An acceptor in a cubic valence band under uniaxial strain

The Luttinger parameters are γ₁ = 1, γ₂ = 0.05 and γ₃ = 0.2. With spin-3/2 matrices J, in effective atomic units, H = 0.5625p² − 0.05Σ_a p_a²J_a² − 0.2Σ_(a<b) p_ap_b(J_aJ_b + J_bJ_a) − 0.25J_z² − 1/r. Enclose E, the lowest level with F_z = L_z + J_z ≡ 3/2 mod 4 and odd parity, in the 3D continuum.

Bounds, including intermediate ones, are rounded outwards (lower ones down, upper ones up), and each ε up to which W ≥ 0 is proved is rounded down; even an exact value may get a small safety margin. Gaps and percentages come from the printed numbers.

The bands' inverse masses are 0.9 and 1.1 along [001], and 0.6 and 1.4 along [111]. At p = 0 the states J_z = 3/2, 1/2, −1/2, −3/2 have energies −0.5625, −0.0625, −0.0625 and −0.5625, so the lowest edge is E₀ = −0.5625. The kinetic energy is ½p·Gp for a 12×12 matrix G, whose symmetric choice has eigenvalues 0.3838 (×4), 1.016 (×4), 1.5 (×2) and 1.7 (×2). The momenta commute, so −0.25iε_abc J_c + 0.2iε_abc J_c³ can be added to G_ab for free, which makes them 0.6 (×8), 1.5 (×2) and 2.1 (×2).

The kinetic energy is at least 0.2995p², and the sector's lowest Coulomb level has n = 2, so E ≥ −1/(2·0.599·2²) − 0.5625 ≥ −0.7712. From above, the trial function r e^(−λr) with nℓ, m, spin = 2p, 0, 3/2 has ⟨H⟩ = 0.48λ² − 0.5λ − 0.5625, and λ = 0.52 gives E ≤ −0.6927.

To prove E ≥ ε, show that H − ε has no negative eigenvalue. For a share t of the kinetic energy, write H − ε = [t(p² + λ²)/2 − 1/r] + W. The bracket is diagonal in the Sturmians, which are Coulomb functions with the common exponent λ and ⟨1/r⟩ = 1. Its entries are tλn − 1, with n = radial nodes + ℓ + 1, so only the first few are negative. W is a sum of squares ‖Xψ‖². Projecting each Xψ on a few Sturmians can only lower it, and leaves a finite matrix (Bazley–Fox).

Now every square is projected on n ≤ N + 1 and ℓ ≤ max ℓ + 1. The upper bound is Rayleigh–Ritz's on n ≤ N, with its own λ, and both are checked in interval arithmetic.
N | max ℓ | functions | λ | t | lower | upper | gap/binding | seconds, given λ
2 | 1 | 3 | 0.7 | 0.59 | −0.713 | −0.6941 | 0.14 | 0.04
3 | 2 | 6 | 0.7 | 0.56 | −0.7012 | −0.6954 | 0.043 | 0.05
4 | 3 | 16 | 0.8 | 0.42 | −0.69945 | −0.69819 | 0.0092 | 0.04
6 | 5 | 47 | 1 | 0.27 | −0.698838 | −0.698711 | 9.3e-4 | 0.06
8 | 6 | 89 | 1.2 | 0.18 | −0.698777 | −0.6987462 | 2.3e-4 | 0.07
11 | 7 | 212 | 1.2 | 0.18 | −0.6987568 | −0.69875274 | 3.0e-5 | 0.2
15 | 8 | 356 | 1.5 | 0.12 | −0.69875377 | −0.69875328 | 3.6e-6 | 0.4
19 | 9 | 690 | 1.5 | 0.12 | −0.69875345 | −0.69875333 | 8.8e-7 | 1
The binding energy obeys 0.13625333 ≤ E₀ − E ≤ 0.13625345, and relative gaps use its lower end. The earlier lower bound falls short of the best upper one by 53% (G's least eigenvalue).

At N = 11 and ε = −0.6987568, W = ½p·(G − 0.18)p + diag(0.0066568, 0.5066568, 0.5066568, 0.0066568).

Keeping only the lowest angular momenta, at N = 11 and the same λ, with t searched afresh:
max ℓ | its weight in ψ at N = 19 (uncertified) | lower | upper
1 | 0.99536 | −0.719 | −0.6956
3 | 0.00458 | −0.698790 | −0.698723
5 | 6.0e-5 | −0.6987582 | −0.6987519

At N = 11 and λ = 1.2, a small t leaves more Sturmians with tλn < 1, and a large t makes W ≥ 0 fail sooner:
t | 1/(tλ) | W ≥ 0 is proved up to ε = | lower
0.02 | 41.7 | −0.5769 | none found
0.04 | 20.8 | −0.5913 | none found
0.1 | 8.33 | −0.6345 | −0.6987581
0.18 | 4.63 | −0.6921 | −0.6987568
0.35 | 2.38 | −0.8145 | −0.815

The best Ritz function's moments (uncertified), with the first trial's in brackets, are ⟨1/r⟩ ≈ 0.282 (0.260), ⟨r⟩ ≈ 4.49 (4.81), ⟨p²⟩ ≈ 0.322 (0.270), ⟨J_z⟩ ≈ 1.48 (1.50) and ⟨J_z²⟩ ≈ 2.23 (2.25).

Other levels, bounded the same way:
sector | level | lower | upper | level − E ≥ | ≤
F_z ≡ 3/2 mod 4, even | 1 | −1.09914 | −1.09890 | −0.40039 | −0.40014
F_z ≡ 1/2 mod 4, even | 1 | −0.6698 | −0.6677 | 0.0289 | 0.0311
F_z ≡ 1/2 mod 4, odd | 1 | −0.69102 | −0.69101 | 0.00773 | 0.00775

Varying the coefficient of J_z²:
coefficient of J_z² | E₀ | binding at least | at most
0 | 0 | 0.17450 | 0.17452
−0.125 | −9/32 | 0.14032 | 0.14033
−0.25 | −0.5625 | 0.13625 | 0.13626
−0.5 | −1.125 | 0.13371 | 0.13373
−1 | −2.25 | 0.13222 | 0.13223